Temple and Schur bounds for Cr₃Ni₃ as a Möbius ladder with 3 rungs

Sites 1, 3, 5 are Cr³⁺ (s = 3/2); sites 2, 4, 6 are Ni²⁺ (s = 1). H = Σ J Sᵢ·Sⱼ over 9 bonds (model values, cm⁻¹):
J = 16 on 2–3
J = 12 on 1–2, 1–6, 2–5, 3–4, 3–6, 4–5, 5–6
J = 10 on 1–4
Bound E(S), the lowest energy of total spin S, and find the ground state's spin.

Bounds are rounded outwards (lower ones down, upper ones up), and the squared elements w and the terms of Schur's sum are rounded up. Errors and differences come from the printed numbers.

With S(…) summing spins, H is H₀ = 12 S(1,3,5)·S(2,4,6) plus V = −2 S₁·S₄ + 4 S₂·S₃. If S(1,5), S(1,3,5), S(2,6) and S(2,4,6) have spins a, b, c and d, H₀ has Kambe's levels ε = −6 b(b+1) − 6 d(d+1) + 6 S(S+1). Piece by piece,
  −2 S₁·S₄ ≥ −2×(3/2)×1 = −3
  4 S₂·S₃ ≥ −4×1×(3/2 + 1) = −10
So V ≥ −3 − 10 = −13.

By Weyl, a sector's nth level is at least its nth ε − 13; ρ is this bound for n = 2. Its first Kambe state has ⟨H⟩ = η ≥ E, where each bond of V adds J × projection factors × the dot product of the groups it joins. V's squared elements w to other states follow from 6j symbols, and only nonzero ones are listed. Temple gives E ≥ η − Σw/(ρ − η) if η < ρ. The Schur complement gives E ≥ L if L < ρ and Σ w/(ε − 13 − L) ≤ η − L.

S = 3/2, 63 multiplets: (a, b, c, d) = (3, 9/2, 2, 3) at ε = −198, (2, 7/2, 2, 3) at −144, (3, 7/2, 2, 3) at −144, (2, 7/2, 1, 2) at −108, …
  η = −198 − 2×(1/3)×(1/3)×(−33/2) + 4×(1/3)×(1/3)×(−33/2) = −605/3, between −201.6667 and −201.6666, and ρ = −157.
  To (2, 7/2, 2, 3) at −144: w = 2²×5/48 < 0.4167
  To (3, 7/2, 2, 3) at −144: w = (−2 − 2×4)²×5/144 < 3.473
  To (2, 7/2, 2, 2) at −108: w = 2²×5/8 = 2.5
  To (3, 7/2, 1, 2) at −108: w = 4²×5/8 = 10
  To (3, 7/2, 2, 2) at −108: w = (−2 + 4)²×5/24 < 0.8334
  Temple: E ≥ −201.6667 − 17.2231/44.6666 ≥ −202.053.
  Schur: L = −201.919 works, as 0.4167/44.919 + 3.473/44.919 + 2.5/80.919 + 10/80.919 + 0.8334/80.919 ≤ 0.0093 + 0.0774 + 0.0309 + 0.1236 + 0.0103 = 0.2515 ≤ 0.2523.

S = 5/2, 66 multiplets: (a, b, c, d) = (3, 9/2, 2, 3) at ε = −168, (3, 9/2, 1, 2) at −132, (3, 9/2, 2, 2) at −132, (2, 7/2, 2, 3) at −114, …
  η = −168 − 2×(1/3)×(1/3)×(−14) + 4×(1/3)×(1/3)×(−14) = −1540/9, between −171.1112 and −171.1111, and ρ = −145.
  To (3, 9/2, 1, 2) at −132: w = 4²×55/216 < 4.075
  To (3, 9/2, 2, 2) at −132: w = (−2×2 − 4)²×55/648 < 5.433
  To (2, 7/2, 2, 3) at −114: w = 2²×55/216 < 1.019
  To (3, 7/2, 2, 3) at −114: w = (−2 − 2×4)²×55/648 < 8.488
  To (2, 7/2, 2, 2) at −78: w = 2²×55/108 < 2.038
  To (3, 7/2, 1, 2) at −78: w = 4²×55/108 < 8.149
  To (3, 7/2, 2, 2) at −78: w = (−2 + 4)²×55/324 < 0.6791
  Temple: E ≥ −171.1112 − 29.8811/26.1111 ≥ −172.256.
  Schur: L = −171.813 works, as 4.075/26.813 + 5.433/26.813 + 1.019/44.813 + 8.488/44.813 + 2.038/80.813 + 8.149/80.813 + 0.6791/80.813 ≤ 0.152 + 0.2027 + 0.0228 + 0.1895 + 0.0253 + 0.1009 + 0.0085 = 0.7017 ≤ 0.7018.

S = 1/2, 39 multiplets: (a, b, c, d) = (2, 7/2, 2, 3) at ε = −162, (3, 7/2, 2, 3) at −162, (1, 5/2, 2, 3) at −120, (2, 5/2, 2, 3) at −120, …
  η = −162 − 2×(2/7)×(1/3)×(−27/2) + 4×(1/3)×(3/7)×(−27/2) = −1170/7, between −167.1429 and −167.1428. The lowest ε is degenerate, so Weyl's E ≥ −175 stands.

Diagonalization certifies −201.875700 ≤ E(3/2) ≤ −201.875699. Errors from that upper end, relative to η − E ≈ −201.6666 + 201.875699 = 0.209099, with Schur and Ritz keeping the lowest Kambe states exactly:
  Weyl: ≥ −211 (4364%)
  Temple: ≥ −202.053 (85%)
  1 state: ≥ −201.919 (21%), ≤ −201.6666 (100%)
  3 states: ≥ −201.898 (11%), ≤ −201.735 (67%)
  7 states: ≥ −201.875781 (0.039%), ≤ −201.87501 (0.33%)
  10 states: ≥ −201.875764 (0.031%), ≤ −201.87512 (0.28%)
  20 states: ≥ −201.875725 (0.012%), ≤ −201.87545 (0.12%)
Second-order perturbation theory, −201.6666 − 0.4167/54 − 3.473/54 − 2.5/90 − 10/90 − 0.8334/90 ≈ −201.887, is too low by 5.4% of η − E.

For other spins Weyl gives E(7/2) ≥ −139 from (3, 9/2, 2, 3), E(9/2) ≥ −85 from (3, 9/2, 2, 3), E(11/2) ≥ −19 from (3, 9/2, 2, 3), and no less for the rest. So S = 3/2 is lowest, by between −175 + 201.875699 = 26.875699 and −171.1111 + 201.8757 = 30.7646 cm⁻¹.